The octupole polarizability of a harmonic well with a repulsive 1/r² core, in two dimensions

One particle moves in the 2D continuum with H = −½∇² + V and V = 9/(2r²) + r²/2. The positive function ψ = r³ exp(−r²/2) solves Hψ = Eψ with E = 4, and so is the ground state. For W = r³ cos 3φ, bound α = 2⟨Wψ|(H − E)⁻¹|Wψ⟩/⟨ψ|ψ⟩ from both sides, using only averages in ψ. Bounds are rounded outwards. Widths are taken from the printed bounds; other table entries, intermediate steps and diagnostics use unrounded values.

As an exception, percentages come from the printed numbers.

The density ψ² has ⟨r⁴⟩ = 20, ⟨r⁶⟩ = 120 and ⟨r⁸⟩ = 840. With u = rψ′/ψ, ⟨u²r⁴⟩ = 300, ⟨u²r⁶⟩ = 2760 and ⟨u²r⁸⟩ = 27720, and by parts ⟨2urᵏ⟩ = −(k + 2)⟨rᵏ⟩. The angular factor Y = cos 3φ has mean square 1/2, and −r²∇²Y = 9Y.

For a trial response Fψ, the energy above E is ½⟨|∇F|²⟩, so Hylleraas's principle reads α ≥ ⟨4FW − |∇F|²⟩. With F = f(r)Y this is (1/2)⟨4fr³ − f′² − 9f²/r²⟩. The best multiple of r³ gives Kirkwood's α ≥ (1/2)×240²/360 = 80. Adding r⁵ gives the matrix [360, 2880; 2880, 28560] and source v = (240, 1680), so f = 70r³/69 − r⁵/23 and α ≥ (1/2)×(3920/23) = 1960/23 ≈ 85.217.

From above, take any flow J that carries the induced charge, −∇·(ψ²J) = 2ψ²W. Then ⟨4FW − |∇F|²⟩ = ⟨|J|² − |J − ∇F|²⟩, so α ≤ ⟨|J|²⟩ (Thomson's principle), with no need for a gap. For J = aY r̂ + br∇Y, any a(r) fixes 9b = 2r⁴ + ra′ + (1 + 2u)a, and α ≤ (1/2)⟨a² + 9b²⟩. A purely angular flow gives α ≤ (2/9)⟨r⁸⟩ = 560/3 ≈ 186.7. For a = cr², the bound is (1/18)[3360 − 2×1200c + Bc²], with B = 4×300 − 18×20 = 840. At c = 10/7 it is α ≤ 640/7 ≈ 91.43. Two terms have B = [840, 6240; 6240, 55440] and the source 5v, so a = 98r²/53 − 3r⁴/53 and α ≤ 4760/53 ≈ 89.812.

With n terms on each side (powers 3, 5, 7, 9, … in f, and one lower in a):
n | ms | α ≥ | α ≤ | width/α
1 | 0.5 | 80.0 | 91.5 | 13%
2 | 1 | 85.2 | 89.9 | 5.3%
3 | 3 | 87.1 | 89.4 | 2.6%
4 | 5 | 87.9 | 89.2 | 1.5%
6 | 15 | 88.55 | 88.99 | 0.49%
8 | 29 | 88.75 | 88.95 | 0.22%
12 | 81 | 88.868 | 88.921 | 0.060%

Before rounding, the width is exactly ⟨|J − ∇F|²⟩. Kirkwood's value, 80, is 10% too low. Read backwards with the last row, Unsöld's α ≤ 2⟨W²⟩/Δ limits the gap Δ from E to this channel's spectrum to at most 1.351.